Energy bounds for the spin-½ Heisenberg–Ising chain with copper-mean bonds

An infinite chain has spins Sₙ of length ½ (ħ = 1). A bond of type A adds Sₙ·Sₙ₊₁ to H, and one of type B adds 0.25 SᶻₙSᶻₙ₊₁. The letters are those of the infinite word that A → ABB, B → A generates. Bound the ground-state energy per site, e.

Bounds are rounded outwards (lower ones down, upper ones up). Gaps come from the printed bounds.

The word begins ABBAAABBABBABBAAABBAAABB. The letter counts transform by [[1, 1], [2, 0]], with leading eigenvalue 2, so A and B have frequencies 1/2 and 1/2. Counting longer words in the substituted ones gives theirs likewise. Share each term equally among the windows of three spins that hold it. H is the sum of the windows' operators, so e is at least the mean of their lowest levels.

bonds | frequency | operator | lowest level
AA | 1/4 | 0.5 S₁·S₂ + 0.5 S₂·S₃ | −0.5
AB | 1/4 | 0.5 S₁·S₂ + 0.125 Sᶻ₂Sᶻ₃ | −(4 + √65)/32 ≈ −0.3769
BA | 1/4 | 0.125 Sᶻ₁Sᶻ₂ + 0.5 S₂·S₃ | −(4 + √65)/32 ≈ −0.3769
BB | 1/4 | 0.125 Sᶻ₁Sᶻ₂ + 0.125 Sᶻ₂Sᶻ₃ | −0.0625

So e ≥ −0.3291.

On four spins equal shares give −0.3223. Shares may depend on the word, if they still add up along the chain. These optimized and rounded ones do better:

bonds | frequency | operator | lowest level
AAA | 1/8 | 0.3 S₁·S₂ + 0.4 S₂·S₃ + 0.3 S₃·S₄ | −(5 + 2√7)/20 ≈ −0.51458
AAB | 1/8 | 0.3 S₁·S₂ + 0.7 S₂·S₃ + 0.25 Sᶻ₃Sᶻ₄ | −0.57644
ABB | 1/4 | 0 | 0
BAA | 1/8 | 0.25 Sᶻ₁Sᶻ₂ + 0.7 S₂·S₃ + 0.3 S₃·S₄ | −0.57644
BAB | 1/8 | 0.25 Sᶻ₁Sᶻ₂ + S₂·S₃ + 0.25 Sᶻ₃Sᶻ₄ | −(2 + √17)/8 ≈ −0.76539
BBA | 1/4 | 0 | 0

So e ≥ −0.3042.

On five spins equal shares give −0.3165. These optimized and rounded ones do better:

bonds | frequency | operator | lowest level
AAAB | 1/8 | 0.25 S₁·S₂ + 0.5 S₂·S₃ + 0.75 S₃·S₄ + 0.25 Sᶻ₄Sᶻ₅ | −0.815680
AABB | 1/8 | 0 | 0
ABBA | 1/4 | 0 | 0
BAAA | 1/8 | 0.25 Sᶻ₁Sᶻ₂ + 0.75 S₂·S₃ + 0.5 S₃·S₄ + 0.25 S₄·S₅ | −0.815680
BABB | 1/8 | 0.5 S₂·S₃ + 0.25 Sᶻ₃Sᶻ₄ | −(2 + √17)/16 ≈ −0.382694
BBAA | 1/8 | 0 | 0
BBAB | 1/8 | 0.25 Sᶻ₂Sᶻ₃ + 0.5 S₃·S₄ | −(2 + √17)/16 ≈ −0.382694

So e ≥ −0.299594.

From above, cut the chain into blocks in symmetrized ground states, so that cut bonds average to zero. For example, open blocks have ground energies −0.750 for A, −0.063 for B, −1.616 for AAA, −1.043 for AAB, −0.816 for ABB and −0.765 for BAB. Optimized cuts give e ≤ −0.281 for blocks of up to 2 spins, −0.2969 for 4, −0.2979 for 6, −0.2981 for 8, −0.2984 for 10, −0.29863 for 12 and −0.29874 for 14. With up to six, the main blocks are BAAAB (38% of the spins), AAA (25%) and ABBAB (19%). After 10 substitutions A and B become blocks of 1365 and 683 spins that tile the chain with the frequencies of A and B. On them, matrix-product states of bond dimension 16 have energies of at most −408.9547 and −204.4773, so the mean energy over the mean length gives e ≤ −0.299527.

In the optimized lower bounds below, each window may pass to the next any operator on their common spins, which can beat the shares printed above. A gap is the distance to −0.299527, as a fraction of |e| ≈ 0.299527.

spins | words | equal shares | gap | optimized | gap | time
3 | 4 | −0.3291 | 9.9% | −0.3291 | 9.9% | 0.1 s
4 | 6 | −0.3223 | 7.6% | −0.3038 | 1.4% | 0.3 s
5 | 7 | −0.3165 | 5.7% | −0.299594 | 0.022% | 0.6 s
6 | 8 | −0.314 | 4.8% | −0.299594 | 0.022% | 1 s
7 | 10 | −0.311 | 3.8% | −0.299594 | 0.022% | 13 s

Hence −0.299594 ≤ e ≤ −0.299527.